An electron in a layer with a Coulomb-like wall potential, an electric field, a magnetic field and a Neumann wall: local-energy bounds

In effective atomic units, H = −½ d²/dz² + 1/z + ½z + 0.03125(z − 1.5)² acts in the 1D continuum region 0 < z < 3, with ψ = 0 at z = 0 and ∂ψ/∂z = 0 at z = 3. The electric force is 0.5, towards the left wall. A magnetic field B = 0.25 lies in the plane of the walls, and the momentum along them centres its parabola at z = 1.5. Bound E, the lowest level, from both sides.

Bounds, including intermediate ones, are rounded outwards (lower ones down, upper ones up). Gaps and shortfalls come from the printed numbers.

Since 1/z + 9/128 + 0.40625z + 0.03125z² ≥ 1.41, and the lowest level without it is at least 0.137, E ≥ 1.547.

Put z = 3x and write ψ = f(x). On 0 < x < 1,
  Hf = [−64x f″ + (384 + 81x + 1404x² + 324x³)f]/(1152x).
The boundary conditions are f(0) = 0 and f′(1) = 0. If f > 0 inside, E lies between the extremes of the local energy e = Hf/f (Barta). For e to stay finite, f needs f″(0) = 6f′(0).

For f = a₀ + a₁x + a₂x² + a₃x³ that means a₀ = 0, 3a₁ − a₂ = 0 and a₁ + 2a₂ + 3a₃ = 0, so f = 3x + 9x² − 7x³ = x(3 + 9x − 7x²). Then e = (2129 + 751x + 4347x² − 2304x³ − 756x⁴)/(1152 + 3456x − 2688x²), which is least near x = 0.29 and greatest at x = 1, so 1.374 ≤ E ≤ 2.1703125.

Degree 5 allows:
  f = x(1 + 3x − 2x² − 4x³ + 3x⁴) = x + 3x² − 2x³ − 4x⁴ + 3x⁵,
  f′ = 1 + 6x − 6x² − 16x³ + 15x⁴,
  f″ = 6 − 12x − 48x² + 60x³,
  1152x·Hf = 2001x² + 3951x³ − 1002x⁴ − 1008x⁵ − 6021x⁶ + 2916x⁷ + 972x⁸,
  e = (667 + 1317x − 334x² − 336x³ − 2007x⁴ + 972x⁵ + 324x⁶)/(384 + 1152x − 768x² − 1536x³ + 1152x⁴).
Expand both polynomials in x^j(1 − x)^(6 − j):
j | numerator | denominator | ratio
0 | 667 | 384 | 1.737
1 | 5319 | 3456 | 1.539
2 | 16256 | 10752 | 1.512
3 | 24838 | 14592 | 1.702
4 | 18156 | 9216 | 1.970
5 | 5201 | 2688 | 1.935
6 | 603 | 384 | 1.570
The denominators are positive, so f has no other zero and e is a weighted mean of the ratios. Rows 2 and 4, rounded outwards, prove 1.511 ≤ E ≤ 1.971. Subdivision sharpens that to 1.570 ≤ E ≤ 1.839, with e least at x = 1.

Degree 9 does better:
  f = x(17 + 51x − 35x² − 113x³ + 67x⁴ + 165x⁵ − 228x⁶ + 110x⁷ − 19x⁸) = 17x + 51x² − 35x³ − 113x⁴ + 67x⁵ + 165x⁶ − 228x⁷ + 110x⁸ − 19x⁹,
  f′ = 17 + 102x − 105x² − 452x³ + 335x⁴ + 990x⁵ − 1596x⁶ + 880x⁷ − 171x⁸,
  f″ = 102 − 210x − 1356x² + 1340x³ + 4950x⁴ − 9576x⁵ + 6160x⁶ − 1368x⁷,
  1152x·Hf = 34401x² + 101343x³ − 54875x⁴ − 332841x⁵ + 511659x⁶ − 410971x⁷ + 364692x⁸ − 265038x⁹ + 79029x¹⁰ + 8964x¹¹ − 6156x¹²,
  e = (34401 + 101343x − 54875x² − 332841x³ + 511659x⁴ − 410971x⁵ + 364692x⁶ − 265038x⁷ + 79029x⁸ + 8964x⁹ − 6156x¹⁰)/(19584 + 58752x − 40320x² − 130176x³ + 77184x⁴ + 190080x⁵ − 262656x⁶ + 126720x⁷ − 21888x⁸).
Expand both polynomials in x^j(1 − x)^(10 − j):
j | numerator | denominator | ratio
0 | 34401 | 19584 | 1.7566
1 | 445353 | 254592 | 1.7493
2 | 2405257 | 1369728 | 1.7560
3 | 7004627 | 4012416 | 1.7457
4 | 12382294 | 7084800 | 1.7477
5 | 14034592 | 7999488 | 1.7544
6 | 10487465 | 5982336 | 1.7531
7 | 5235697 | 2991744 | 1.7500
8 | 1707474 | 974592 | 1.7520
9 | 332985 | 190080 | 1.7518
10 | 30207 | 17280 | 1.7481
Rows 3 and 0 prove 1.7457 ≤ E ≤ 1.7566. Subdivision sharpens that to 1.7480 ≤ E ≤ 1.7566, with e least at x = 1.

The next level is Δ ≈ 1.20 higher. Polynomials fitted to flatten e about a numerical solution's energy, checked exactly, give:
degree | lower | upper | gap/Δ | seconds
5 | 1.59 | 1.87 | 0.23 | 0.01
7 | 1.739 | 1.763 | 0.020 | 0.01
9 | 1.75062 | 1.75125 | 5.3e-4 | 0.01
11 | 1.750924 | 1.750940 | 1.3e-5 | 0.02
14 | 1.750931846 | 1.750931907 | 5.1e-8 | 0.02

At E ≈ 1.751 the eigenfunction's series begins x + 3x² − 2.04x³ − 6.76x⁴ + 4.61x⁵, and f/17 begins x + 3x² − 2.06x³ − 6.65x⁴ + 3.94x⁵. The printed f of degree 9 has ⟨z⟩ ≈ 2.034, against 2.034 for the eigenfunction (both uncertified). Its bounds are 0.0072 Δ apart, while its mean energy is only 1.0e-7 Δ above E (from unrounded values). The comparison bound falls short of the best upper bound by 0.17 Δ (potential's minimum).

The lowest level of H + gz is concave in g, with slope ⟨z⟩. Local-energy bounds put it above 1.771238 at g = 0.01, above 1.730563 at g = −0.01 and below 1.750932 at g = 0. The two chords give 2.0306 ≤ ⟨z⟩ ≤ 2.0369.